Building the Kantorovich potential of four electrons on 11 sites of a face-centred cubic lattice

A finite lattice model has four electrons, at most one per site. With coordinates in units of 1/√2, the sites are A (1,2,0), B (2,3,0), C (2,0,1), D (1,3,1), E (0,1,2), F (2,1,2), G (1,2,2), H (3,2,2), J (2,3,2), K (1,1,3), L (0,2,3). The softened Coulomb pair energy 120/√(r² + 1) is rounded to w = 85, 69, 60, 54, 49, 45, 42 at squared distances r² = 1, 2, 3, 4, 5, 6, 7. The mean occupations are ρ = A 0.3, B 0.25, C 0.95, D 0.25, E 0.3, F 0.6, G 0.3, H 0.3, J 0.25, K 0.3, L 0.2. A plan is a mixture of configurations (lists of occupied sites) with these means, and V is the least mean repulsion of any plan. No quantum state with these occupations has less.

The pair energies are
   B  C  D  E  F  G  H  J  K  L
A 85 60 85 60 60 69 54 60 49 49
B    49 85 45 54 60 60 69 42 42
C       49 60 85 60 60 49 60 45
D          60 60 85 60 85 54 60
E             69 85 49 54 85 85
F                85 85 69 85 60
G                   69 85 85 85
H                      85 60 49
J                         60 60
K                            85

Given any potential u on the sites, call a configuration's repulsion minus its sum of u its net energy. If c is the lowest of the 330 net energies, averaging gives V ≥ c + Σ u_i ρ_i. Start from u = 0. The lowest configuration is BCHL, so V ≥ c = 49 + 60 + 42 + 60 + 45 + 49 = 305.

If every lowest configuration has at most k electrons in a set S, but ρ(S) > k, raising u on S by δ gains δ(ρ(S) − k), until a fuller configuration ties. Each step scans many sets for an S with a large gain. It lists the configurations that are lowest, then one that ties with them soonest and its present net energy.
1. S = FG has ρ = 0.9 but gets none from BCHL. BCFL has 1 there, at 335, so δ = 30. Now u = (0, 0, 0, 0, 0, 30, 30, 0, 0, 0, 0), c = 305, V ≥ 332.
2. S = ACDEFGK has ρ = 3 but gets at most 2 from BCFL, BCHL. BCGK has 3 there, at 356 − 30 = 326, so δ = 21. Now u = (21, 0, 21, 21, 21, 51, 51, 0, 0, 21, 0), c = 263, V ≥ 353.
3. S = HJ has ρ = 0.55 but gets none from BCFL, BCGK. ACHL has 1 there, at 317 − 21 − 21 = 275, so δ = 12. Now u = (21, 0, 21, 21, 21, 51, 51, 12, 12, 21, 0), c = 263, V ≥ 359.6.
4. S = CEFGHJKL has ρ = 3.2 but gets 3 from ACHL, ACJK, BCFL, BCGK, CDEH. CEGH has 4 there, at 383 − 21 − 21 − 51 − 12 = 278, so δ = 15. Now u = (21, 0, 36, 21, 36, 66, 66, 27, 27, 36, 15), c = 218, V ≥ 362.6.
5. S = ADFG has ρ = 1.45 but gets 1 from ACHL, ACJK, BCFL, BCGK, CDEH, CEGH. ACFL has 2 there, at 359 − 21 − 36 − 66 − 15 = 221, so δ = 3. Now u = (24, 0, 36, 24, 36, 69, 69, 27, 27, 36, 15), c = 215, V ≥ 363.95.
6. S = FHK has ρ = 1.2 but gets 1 from ACFL, ACHL, ACJK, BCFL, BCGK, CDEH, CDFL, CEGH. ACHK has 2 there, at 343 − 24 − 36 − 27 − 36 = 220, so δ = 5. Now u = (24, 0, 36, 24, 36, 74, 69, 32, 27, 41, 15), c = 210, V ≥ 364.95.
7. S = CEFK has ρ = 2.15 but gets at most 2 from ACFL, ACHK, ACHL, ACJK, BCFL, BCGK, CDEH, CDFL, CDHK, CEGH. CDEF has 3 there, at 383 − 36 − 24 − 36 − 74 = 213, so δ = 3. Now u = (24, 0, 39, 24, 39, 77, 69, 32, 27, 44, 15), c = 204, V ≥ 365.4.
8. S = ABCDFGHJ has ρ = 3.2 but gets 3 from ACFL, ACHK, ACJK, BCFL, BCGK, CDEF, CDEH, CDFL, CDHK, CEFJ, CEGH. ACGH has 4 there, at 372 − 24 − 39 − 69 − 32 = 208, so δ = 4. Now u = (28, 4, 43, 28, 39, 81, 73, 36, 31, 44, 15), c = 192, V ≥ 366.2.
9. S = ABDEFGHJKL has ρ = 3.05 but gets 3 from ACFL, ACGH, ACHK, ACJK, BCFG, BCFL, BCGK, CDEF, CDEH, CDFL, CDHK, CEFJ, CEGH. AEFH has 4 there, at 377 − 28 − 39 − 81 − 36 = 193, so δ = 1. Now u = (29, 5, 43, 29, 40, 82, 74, 37, 32, 45, 16), c = 189, V ≥ 366.25.

The lowest configurations can now be mixed into ρ, and such a plan attains the bound:
probability | configuration | repulsion | sum of u
0.2 | CDHK | 49 + 60 + 60 + 60 + 54 + 60 = 343 | 154
0.2 | CEFJ | 60 + 85 + 49 + 69 + 54 + 69 = 386 | 197
0.15 | ACFL | 60 + 60 + 49 + 85 + 45 + 60 = 359 | 170
0.1 | ACGH | 60 + 69 + 54 + 60 + 60 + 69 = 372 | 183
0.1 | BCFG | 49 + 54 + 60 + 85 + 60 + 85 = 393 | 204
0.1 | BCGK | 49 + 60 + 42 + 60 + 60 + 85 = 356 | 167
0.05 | AEFJ | 60 + 60 + 60 + 69 + 54 + 69 = 372 | 183
0.05 | BCFL | 49 + 54 + 42 + 85 + 45 + 60 = 335 | 146
0.05 | CDEF | 49 + 60 + 85 + 60 + 60 + 69 = 383 | 194
Hence V = 0.2·343 + 0.2·386 + 0.15·359 + 0.1·372 + 0.1·393 + 0.1·356 + 0.05·372 + 0.05·335 + 0.05·383 = 366.25, which is 92.5 below the mean field, Σ_{i<j} w_ij ρ_i ρ_j = 458.75. Relative to that 92.5, the gap was 66% initially, 14% after step 2, 2.5% after step 5, 0.92% after step 7 and 0.054% after step 8.